Young-diagram inequalities for an SU(3) strip with three sites, two triangles and two squares per cell

For each n ∈ ℤ, the sites aₙ, bₙ and cₙ have three states (colours), P swaps two sites, and

H = Σₙ [P(aₙ, bₙ) + P(aₙ, aₙ₊₁) + P(bₙ, bₙ₊₁) + P(aₙ, bₙ₊₁) + P(bₙ, cₙ) + P(cₙ, aₙ₊₂) + P(cₙ, cₙ₊₁)].

Bound the ground-state energy per cell, e, in exact rationals.

Bounds are rounded outwards (lower ones down, upper ones up), but values after ≈ are rounded to the nearest. The gap and percentages come from the printed bounds.

Averaged over n, let x = ⟨P(aₙ, bₙ)⟩, y = ⟨P(aₙ, aₙ₊₁) + P(bₙ, bₙ₊₁)⟩/2, z = ⟨P(aₙ, bₙ₊₁)⟩, u = ⟨P(bₙ, cₙ) + P(cₙ, aₙ₊₂)⟩/2 and v = ⟨P(cₙ, cₙ₊₁)⟩, so that e = x + 2y + z + 2u + v. A block here is two groups of sites, with one coupling inside each and one between them. The sum P(A) of all swaps in a group equals Σ(column − row) over the boxes of its Young diagram, which has at most three rows and is written by row lengths. The swaps across are P(A; B) = P(A ∪ B) − P(A) − P(B), and α⊗β → γ gives the diagrams of A, B and A ∪ B. A block's lowest level, averaged over its images under the lattice's symmetries, is a linear inequality on the means, and a linear program combines these.

Single bonds give x ≥ −1, y ≥ −1, z ≥ −1, u ≥ −1 and v ≥ −1, so e ≥ −1 − 2 − 1 − 2 − 1 = −7. Such blocks of three gain nothing in x, y, z, u and v alone.

Blocks of four sites:
- P(a₁, b₂; b₁, a₂) is least for [11]⊗[2] → [211], at −2 + 1 − 1 = −2, tied with [2]⊗[11] → [211] and [2]⊗[2] → [22], so x + y ≥ −1 (the last optimum had −2).
- P(a₁, a₂, c₂; b₂) is least for [21]⊗[1] → [211], at −2 − 0 = −2, so x + z + u ≥ −2 (was −3).
- P(a₁, b₃; a₂, b₂) is least for [11]⊗[2] → [211], at −2 + 1 − 1 = −2, tied with [2]⊗[11] → [211] and [2]⊗[2] → [22], so y + z ≥ −1 (was −2).
- P(b₁, c₂; c₁, b₂) is least for [11]⊗[2] → [211], at −2 + 1 − 1 = −2, tied with [2]⊗[11] → [211] and [2]⊗[2] → [22], so y + 2u + v ≥ −2 (was −4).
- P(c₁, b₂, c₃; c₂) is least for [21]⊗[1] → [211], at −2 − 0 = −2, so u + 2v ≥ −2 (was −3).
Then e = (5/8)(x + y) + (3/8)(x + z + u) + (5/8)(y + z) + (3/4)(y + 2u + v) + (1/8)(u + 2v) ≥ −5/8 − 3/4 − 5/8 − 3/2 − 1/4 = −15/4 = −3.75. An optimal point is x = −3/4, y = −1/4, z = −3/4, u = −1/2, v = −3/4.

Blocks of five sites:
- P(a₁, b₁, a₂, c₂; b₂) is least for [22]⊗[1] → [221], at −2 − 0 = −2, tied with [31]⊗[1] → [311], so x + y + z + u ≥ −2 (was −9/4).
- P(c₁, b₂, c₃, a₄; c₂) is least for [22]⊗[1] → [221], at −2 − 0 = −2, tied with [31]⊗[1] → [311], so u + v ≥ −1 (was −5/4).
Then e = (1/2)(x + y) + (1/2)(x + y + z + u) + (1/2)(y + z) + (1/2)(y + 2u + v) + (1/2)(u + v) ≥ −1/2 − 1 − 1/2 − 1 − 1/2 = −7/2 = −3.5. An optimal point is x = −1/2, y = −1/2, z = −1/2, u = −1/2, v = −1/2.

Blocks of six sites:
- P(a₁, b₁, a₂, c₂, b₃; b₂) is least for [32]⊗[1] → [321], at 0 − 2 = −2, tied with [41]⊗[1] → [411], so x + 2y + z + u ≥ −2 (was −5/2).
Then e = (x + 2y + z + u) + (u + v) ≥ −2 − 1 = −3. An optimal point is x = −4/5, y = −1/5, z = −4/5, u = 0, v = −1.

All two-group blocks of up to six among nine consecutive sites (ordered a₁, b₁, c₁, a₂, …), with 17 unknowns, stay at −3.

From above, take products of antisymmetrized blocks. A swap is −1 inside one, and between blocks its mean is the chance of equal colours. Periods of 1, 2, 3 and 4 cells were searched.
- Single sites, repeated every three cells: give colour 1 to a₁, c₁, b₃, colour 2 to b₁, a₂, c₂ and colour 3 to b₂, a₃, c₃. Then x = 0, y = 0, z = 0, u = 0 and v = 0, so e ≤ 0.
- Pairs, repeated every three cells: antisymmetrize a₂b₂ in colours {1, 2}, c₂c₃ in colours {1, 2} and a₃b₄ in colours {1, 2}; give colour 3 to a₁, c₁, b₃. Then x = (2×0 − 1)/3 = −1/3, y = (4×0 + 2×1/2)/6 = 1/6, z = (2×0 − 1)/3 = −1/3, u = (4×0 + 2×1/2)/6 = 1/6 and v = (2×0 − 1)/3 = −1/3, so e ≤ −1/3 ≈ −0.3333.
- Up to three sites, repeated every three cells: antisymmetrize a₁b₁b₂ in a singlet, c₁c₂c₃ in a singlet and a₂a₃b₃ in a singlet. Then x = (−2×1 + 1/3)/3 = −5/9, y = (4×1/3 − 2×1)/6 = −1/9, z = (−2×1 + 1/3)/3 = −5/9, u = 1/3 and v = (−2×1 + 1/3)/3 = −5/9, so e ≤ −11/9 ≈ −1.2222.

Numerically, weighted clusters of 9 sites certify e ≥ −2.92801 (0.7 s for the best cluster tried), and a matrix-product state of bond dimension 32 certifies e ≤ −1.999 (4 s). The gap between the rational bounds −3 and −11/9 is 1.78, about 41% of the best upper bound's depth below the infinite-temperature energy of 7/3.

The matrix-product state has x = −0.369, y = −0.179, z = −0.498, u = −0.158 and v = −0.458 (uncertified).

With coupling J on the v bonds, e = x + 2y + z + 2u + Jv. The inequalities above give:

J | optimal x, y, z, u, v | e ≥
0 to 1 | 0, 0, −1, −1, 0 | −3
1 to 4 | −4/5, −1/5, −4/5, 0, −1 | −2 − J